Diffusion coefficient of an exclusion process with neighbour-dependent hopping

Each site of an infinite chain is empty (0) or holds a particle (1). Strings of adjacent sites change at these rates:
0100 ⇌ 0010: 4 both ways
0101 ⇌ 0011: 4 both ways
1100 ⇌ 1010: 4 both ways
1101 ⇌ 1011: 1 both ways
In equilibrium the sites are independent, and 0, 1 have probabilities 1/4, 3/4. Particles are conserved, so there is no gap: if nothing else is conserved, hydrodynamics predicts that a wave of small wave number k relaxes at the rate Dk². Bound the Green–Kubo coefficient D.

Bounds are rounded outwards (lower ones down, upper ones up). Percentages come from the printed bounds, and the one after “at least” is rounded down.

The density is 3/4, and the particle number's variance per site is χ = 3/16. By the Varadhan–Spohn formula, Dχ is the infimum of ΣPc(d + δG)². The sum is over the forward moves, of probability P, rate c and particle displacement d, and δG is the change in any weighted count G of local patterns. G = 0 gives Dχ ≤ (3/256)(4) + (9/256)(4) + (9/256)(4) + (27/256) = 111/256, so D ≤ 37/16.

Upper bounds. Let N count a pattern, with * for any site. Scaling one count optimally removes b²/A, where b = ΣPc·d·δG and A = ΣPc·δG². For G = N(1*11) − N(11*1), the flux Pc, in units of 1/65536, splits by (d, δG) as (1, −1): 7560, (1, 0): 16887, (1, 1): 2970, (1, 2): 999. The distinct gains from a pattern of up to 4 sites that contains no 0, alone or less its mirror image:
G | b | A | D ≤
N(1*11) | −81/4096 | 1269/8192 | 2.300
N(1*11) − N(11*1) | −81/2048 | 0.2216 | 2.275

Lower bounds. Take other reversible rates a, of either sign, on the same moves, such that forward minus backward rates in a window equal h(window less its last site) − h(window less its first). Then ΣPa·δG = 0 for every G, and Cauchy–Schwarz gives Dχ ≥ (ΣPad)²/Σ(Pa²/c).
With each rule padded to 4 sites, take a = 5 for 0100→0010, 3 for 0101→0011, 3 for 1100→1010, 1 for 1101→1011. Then h = 5[*1*] − 2[*11] + 2[1*1] − 2[11*], where brackets test a pattern. So Dχ ≥ (3/8)²/(345/1024), and D ≥ 256/115.
With each rule padded to 6 sites, take a = 4 for 001000→000100, 5 for 001001→000101, 5 for 101000→100100, 6 for 101001→100101, 3 for 001010→000110, 3 for 001011→000111, 4 for 101010→100110, 4 for 101011→100111, 3 for 011000→010100, 4 for 011001→010101, 3 for 111000→110100, 4 for 111001→110101, 1 for 011010→010110, 1 for 011011→010111, 1 for 111010→110110, 1 for 111011→110111. Then h = 4[**1**] + [**1*1] − [**11*] − [**111] − [*1**1] + 2[*1*1*] + [*1*11] − [*11**] − [*111*] − [1**1*] + [1*1**] + [11*1*] − [111**]. So Dχ ≥ (111/256)²/(3651/8192), and D ≥ 2.249.

Optimizing over all patterns, or all such rates, within a window:
sites | independent choices of a | D ≥ | D ≤ | seconds
2 | – | – | 2.313 | <0.01
3 | – | – | 2.313 | <0.01
4 | 2 | 2.229 | 2.2749 | <0.01
5 | – | – | 2.27404 | 0.01
6 | 4 | 2.254 | 2.27383 | 0.04
7 | – | – | 2.27382 | 0.2
8 | 10 | 2.27291 | 2.27381 | 0.9
10 | 32 | 2.27371 | – | 2

So 2.27371 ≤ D ≤ 2.27381, a width of 0.0044% of the upper bound. The uncorrelated estimate G = 0 is too high by at least 1.7%. With the same rates at other densities (a on 8 sites, G on 7):
density | bound from G = 0 | D ≥ | D ≤
1/4 | 3.813 | 3.765 | 3.769
1/2 | 3.250 | 3.174 | 3.178
9/10 | 1.570 | 1.561 | 1.562
27/28 | 1.211 | 1.209 | 1.210